Three-spin clusters in a Heisenberg magnet on a graph of six sites and eight bonds

Site i has spin sᵢ and spin vector Sᵢ (ħ = 1). Enclose the lowest eigenvalue E₀ of
  (a) H = S₁·S₂ + S₁·S₃ + S₁·S₄ + S₂·S₃ + S₂·S₄ + S₃·S₄ + 4S₄·S₅ + S₅·S₆, with all spins 1/2
  (b) H = S₁·S₂ + S₁·S₃ + 4S₁·S₄ + S₂·S₃ + 4S₂·S₄ + 4S₃·S₄ + S₄·S₅ + 6S₅·S₆, with all spins 1/2
  (c) H = 2S₁·S₂ + 2S₁·S₃ + 2S₁·S₄ + 2S₂·S₃ + 2S₂·S₄ + 2S₃·S₄ + 2S₄·S₅ + S₅·S₆, with all spins 1/2

Bounds are rounded outwards (lower ones down, upper ones up). Percentages come from the rounded numbers as printed.

(a) Giving each term its own lowest eigenvalue, E₀ ≥ −33/4. On the doublets of three spins ½, the swaps 2Sᵢ·Sⱼ + ½ act as reflections in mirrors 60° apart. So a cluster with couplings u, v, w has the levels −(u + v + w)/4 ± R/2, with R² = u² + v² + w² − uv − uw − vw, and a quartet at (u + v + w)/4. Split H into these parts:
  (2/3)S₁·S₂ + (2/3)S₁·S₃ + (2/3)S₂·S₃ has R² = 4/9 + 4/9 + 4/9 − 4/9 − 4/9 − 4/9 = 0, minimum −1/2
  (1/3)S₁·S₂ + (1/3)S₁·S₄ + (1/3)S₂·S₄ has R² = 1/9 + 1/9 + 1/9 − 1/9 − 1/9 − 1/9 = 0, minimum −1/4
  (1/3)S₁·S₃ + (1/3)S₁·S₄ + (1/3)S₃·S₄ has R² = 0, minimum −1/4
  (1/3)S₁·S₄ + (2/3)S₄·S₅ has R² = 1/9 + 4/9 − 2/9 = 1/3, minimum −1/4 − √3/6
  (1/3)S₂·S₃ + (1/3)S₂·S₄ + (1/3)S₃·S₄ has R² = 0, minimum −1/4
  (1/3)S₂·S₄ + (2/3)S₄·S₅ has R² = 1/3, minimum −1/4 − √3/6
  (1/3)S₃·S₄ + (2/3)S₄·S₅ has R² = 1/3, minimum −1/4 − √3/6
  2S₄·S₅ + S₅·S₆ has R² = 4 + 1 − 2 = 3, minimum −3/4 − √3/2
The shared terms add up: 2/3 + 1/3 = 1 for S₁·S₂, S₁·S₃, S₂·S₃; 1/3 + 1/3 + 1/3 = 1 for S₁·S₄, S₂·S₄, S₃·S₄; 2/3 + 2/3 + 2/3 + 2 = 4 for S₄·S₅. So E₀ ≥ −11/4 − √3 ≥ −4.4821.

For an upper bound, take 3a − b, where a = (1,2)(3,6)(4,5), b = (1,2)(3,4)(5,6) are products of singlets (↑↓ − ↓↑)/√2. Between two of them, Sᵢ·Sⱼ is −3/4 or 3/4 times the overlap if their bonds link i to j in an odd or even number of steps, and otherwise 0. So
  ⟨a|H|a⟩ = (3/4)(−1 − 4) = −15/4
  ⟨a|b⟩ = −1/2, ⟨a|H|b⟩ = (−3/8)(−1 − 1 − 4 − 1) = 21/8
  ⟨b|H|b⟩ = (3/4)(−1 − 1 − 1) = −9/4
and ⟨H⟩ = [9·(−15/4) − 6·(21/8) − 9/4]/[9 − 6·(−1/2) + 1] = −207/52 ≤ −3.9807.

Hence −4.4821 ≤ E₀ ≤ −3.9807, a gap of 13% of the trial energy's depth below the spectrum's mean (at 0). Numerically (uncertified) E₀ ≈ −3.9821, so the lower bound has over 99% of the slack.

(b) Term by term, E₀ ≥ −33/2. Split H into these parts:
  2S₅·S₆ ≥ −3/2
  S₁·S₂ + 2S₁·S₄ + 2S₂·S₄ has R² = 1 + 4 + 4 − 2 − 2 − 4 = 1, minimum −7/4
  S₁·S₃ + 2S₁·S₄ + 2S₃·S₄ has R² = 1, minimum −7/4
  S₂·S₃ + 2S₂·S₄ + 2S₃·S₄ has R² = 1, minimum −7/4
  S₄·S₅ + 4S₅·S₆ has R² = 1 + 16 − 4 = 13, minimum −5/4 − √13/2
Here 2 + 4 = 6 for S₅·S₆; 2 + 2 = 4 for S₁·S₄, S₂·S₄, S₃·S₄. So E₀ ≥ −8 − √13/2 ≥ −9.8028.

For an upper bound, take the state with
  S₄ and S₁ + S₂ + S₃ (spin 3/2) coupled to spin 1 up, with scalar product −5/4 and ⟨S₁ᶻ⟩ = ⟨S₂ᶻ⟩ = ⟨S₃ᶻ⟩ = 5/12, ⟨S₄ᶻ⟩ = −1/4
  the singlet S₅·S₆ = −3/4
In a group of sites at its largest spin p, Sᵢ acts as sᵢ/p times the group's spin, and an inner bond gives sᵢsⱼ. The moments follow from a rule: if spins p and q are coupled to total spin S with Sᶻ = S, the first has the mean z component [S(S+1) + p(p+1) − q(q+1)]/(2S + 2). A bond between separate factors of the state gives ⟨Sᵢᶻ⟩⟨Sⱼᶻ⟩. This gives ⟨H⟩ = 1/4 + 1/4 + 4·(−5/12) + 1/4 + 4·(−5/12) + 4·(−5/12) + 6·(−3/4) = −35/4 = −8.75.

Hence −9.8028 ≤ E₀ ≤ −8.75, a gap of 12% of the trial energy's depth below the spectrum's mean (at 0). Numerically E₀ ≈ −8.7670, so the lower bound has 98% of the slack.

(c) Term by term, E₀ ≥ −45/4. Split H into these parts:
  S₁·S₂ + S₁·S₃ + S₂·S₃ has R² = 1 + 1 + 1 − 1 − 1 − 1 = 0, minimum −3/4
  S₁·S₂ + S₁·S₄ + S₂·S₄ has R² = 0, minimum −3/4
  S₁·S₃ + S₁·S₄ + S₃·S₄ has R² = 0, minimum −3/4
  S₂·S₃ + S₂·S₄ + S₃·S₄ has R² = 0, minimum −3/4
  2S₄·S₅ + S₅·S₆ has R² = 4 + 1 − 2 = 3, minimum −3/4 − √3/2
Here 1 + 1 = 2 for S₁·S₂, S₁·S₃, S₂·S₃, S₁·S₄, S₂·S₄, S₃·S₄. So E₀ ≥ −15/4 − √3/2 ≥ −4.6161.

For an upper bound, take 2a − b, where a = (1,2)(3,4)(5,6), b = (1,2)(3,6)(4,5). Between two of them, Sᵢ·Sⱼ is −3/4 or 3/4 times the overlap if their bonds link i to j in an odd or even number of steps, and otherwise 0. So
  ⟨a|H|a⟩ = (3/4)(−2 − 2 − 1) = −15/4
  ⟨a|b⟩ = −1/2, ⟨a|H|b⟩ = (−3/8)(−2 − 2 − 2 − 1) = 21/8
  ⟨b|H|b⟩ = (3/4)(−2 − 2) = −3
and ⟨H⟩ = [4·(−15/4) − 4·(21/8) − 3]/[4 − 4·(−1/2) + 1] = −57/14 ≤ −4.0714.

Hence −4.6161 ≤ E₀ ≤ −4.0714, a gap of 13% of the trial energy's depth below the spectrum's mean (at 0). Numerically E₀ ≈ −4.0729, so the lower bound has over 99% of the slack.